Sturmian bounds for He₂H₆⁹⁺ as a piece of the simple cubic lattice

Nuclei 1–8, of charges 1, 1, 1, 2, 1, 2, 1, 1, are fixed at (0,0,0), (0,0,1), (0,0,2), (0,1,1), (0,1,2), (1,0,1), (1,0,2) and (1,1,2), in units of 1.2. An electron in ℝ³, at distances r₁, …, r₈ from them, has H = −½Δ − 1/r₁ − 1/r₂ − 1/r₃ − 2/r₄ − 1/r₅ − 2/r₆ − 1/r₇ − 1/r₈ in atomic units. We enclose its ground energy E.

Bounds are rounded outwards (lower ones down, upper ones up), and the ratios Mv/v up for E's lower bound and down for its upper one. Gaps and percentages of −E come from the printed bounds.

The point group Cs makes the sites within {4,6} and {5,7} equivalent. The table gives the distances Rᵢⱼ, the potential of the other charges Zⱼ, and ⟨H⟩ (rounded up) in each nucleus's own 1s orbital. Distances, overlaps and matrices are shown rounded, but used unrounded.
site | to 1 | to 2 | to 3 | to 4 | to 5 | to 6 | to 7 | to 8 | Σ Zⱼ/Rᵢⱼ | 1s energy
1 | 0 | 1.2 | 2.4 | 1.70 | 2.68 | 1.70 | 2.68 | 2.94 | 4.69 | −4.78
2 | 1.2 | 0 | 1.2 | 1.2 | 1.70 | 1.2 | 1.70 | 2.08 | 6.66 | −6.03
3 | 2.4 | 1.2 | 0 | 1.70 | 1.2 | 1.70 | 1.2 | 1.70 | 5.86 | −5.58
4 | 1.70 | 1.2 | 1.70 | 0 | 1.2 | 1.70 | 2.08 | 1.70 | 5.09 | −7.03
5 | 2.68 | 1.70 | 1.2 | 1.2 | 0 | 2.08 | 1.70 | 1.2 | 5.85 | −5.52
8 | 2.94 | 2.08 | 1.70 | 1.70 | 1.2 | 1.70 | 1.2 | 0 | 5.43 | −5.30
Site 4 gives E ≤ −7.03, and merging all 10 units of charge gives E ≥ −50.

In the inner product of −½Δ + k²/2, k/rᵢ = Σₙ Pᵢₙ/n, where Pᵢₙ projects on the n² Sturmians of shell n about site i (hydrogen orbitals, all with exponent k). So H ≥ −k²/2 exactly when K = Σ ZᵢPᵢₙ/n is at most k (Birman–Schwinger). Past shell N, replacing 1/n by 1/(N+1) raises K and gives a lower bound on E, while replacing it by 0 gives an upper bound. As Σₙ Pᵢₙ = 1, either leaves a finite matrix.

For N = 1, K ≤ 5 + ½Σ ZᵢPᵢ₁, and that sum's nonzero eigenvalues are those of Mᵢⱼ = S(Rᵢⱼ)Zⱼ, with the overlap S(R) = (1+kR)e^(−kR). For a positive v, the top one lies between the least and greatest (Mv)ᵢ/vᵢ (Collatz–Wielandt). At k = 6.1, S(1.2) = 0.0055 and the rest are under 0.0005. With v = 1 the greatest ratio is 2.013. So K ≤ 5 + 2.013/2 ≤ 6.1, and E ≥ −18.605.
For the upper bound, K ≥ Σ ZᵢPᵢ₁. At k = 2.45, S(1.2) = 0.208, S(1.70) = 0.081, S(2.08) = 0.037, S(2.4) = 0.019, S(2.68) = 0.011 and S(2.94) = 0.0061. Here are M, with its columns summed over equivalent sites, and a v:
M | 1 | 2 | 3 | 4,6 | 5,7 | 8 | v | Mv/v
1 | 1 | 0.208 | 0.019 | 0.323 | 0.021 | 0.006 | 1 | 3.883
2 | 0.208 | 1 | 0.208 | 0.833 | 0.161 | 0.037 | 4 | 2.545
3 | 0.019 | 0.208 | 1 | 0.323 | 0.417 | 0.081 | 2 | 3.099
4 | 0.081 | 0.208 | 0.081 | 2.161 | 0.246 | 0.081 | 6 | 2.490
5 | 0.011 | 0.081 | 0.208 | 0.491 | 1.081 | 0.208 | 3 | 2.452
8 | 0.006 | 0.037 | 0.081 | 0.323 | 0.417 | 1 | 2 | 2.751
So K reaches 2.452 ≥ 2.45, and E ≤ −3.00125.

More shells, with k tuned, give these bounds in interval arithmetic. Only functions invariant under Cs are needed, as the ground state is positive.
N | functions | tail 10/(N+1) | lower | upper | gap/(−E) | time
1 | 6 | 5 | −18.1 | −3.1 | 192% | 40 ms
2 | 26 | 10/3 | −11.0 | −4.7 | 81% | 30 ms
3 | 68 | 5/2 | −8.59 | −6.35 | 29% | 30 ms
4 | 140 | 2 | −8.05 | −7.31 | 9.5% | 50 ms
6 | 406 | 10/7 | −7.89 | −7.75 | 1.8% | 0.2 s
8 | 888 | 10/9 | −7.851 | −7.796 | 0.70% | 1.1 s
10 | 1650 | 10/11 | −7.841 | −7.812 | 0.37% | 5.0 s
From N = 6 to 10 the gap falls like N^−3.1. The upper bound passes site 4's −7.03 by N = 4. An uncertified Ritz calculation in 398 Gaussians gives −7.830.

A cut only misprices the weight beyond it. Here, uncertified, are the N = 10 trial state's weights ⟨Pᵢₙ⟩ in percent, the Gaussians' ⟨1/rᵢ⟩ = −∂E/∂Zᵢ, and the same derivative of the N = 2 lower bound.
site | n=1 | 2 | 3 | 4 | 5 | 6 | n>6 | ⟨1/rᵢ⟩ | at N=2
1 | 0.7 | 5.0 | 19.2 | 34.7 | 26.8 | 8.1 | 5.5 | 0.608 | 1.52
2 | 14.1 | 33.0 | 34.1 | 13.3 | 2.6 | 1.1 | 1.8 | 1.10 | 1.56
3 | 4.3 | 16.5 | 33.0 | 30.1 | 9.8 | 1.7 | 4.6 | 0.800 | 1.52
4 | 21.9 | 24.5 | 25.6 | 18.1 | 6.2 | 1.3 | 2.4 | 1.18 | 3.04
5 | 4.0 | 15.5 | 30.4 | 28.3 | 12.7 | 4.2 | 4.9 | 0.776 | 1.53
8 | 1.9 | 9.8 | 26.3 | 34.5 | 18.9 | 3.7 | 4.9 | 0.691 | 1.52
So ⟨−½Δ⟩ ≈ −7.830 + 0.608 + 1.10 + 0.800 + 4×1.18 + 2×0.776 + 0.691 ≈ 1.6. Cutting only some sites from 8 shells to 2 drops the lower bound from −7.851 to −8.245 for {4,6} (5.0% of −E), −8.212 for {5,7} (4.6%), −8.094 for {1} (3.1%), −8.051 for {8} (2.6%), −8.004 for {3} (2.0%) and −7.916 for {2} (0.83%).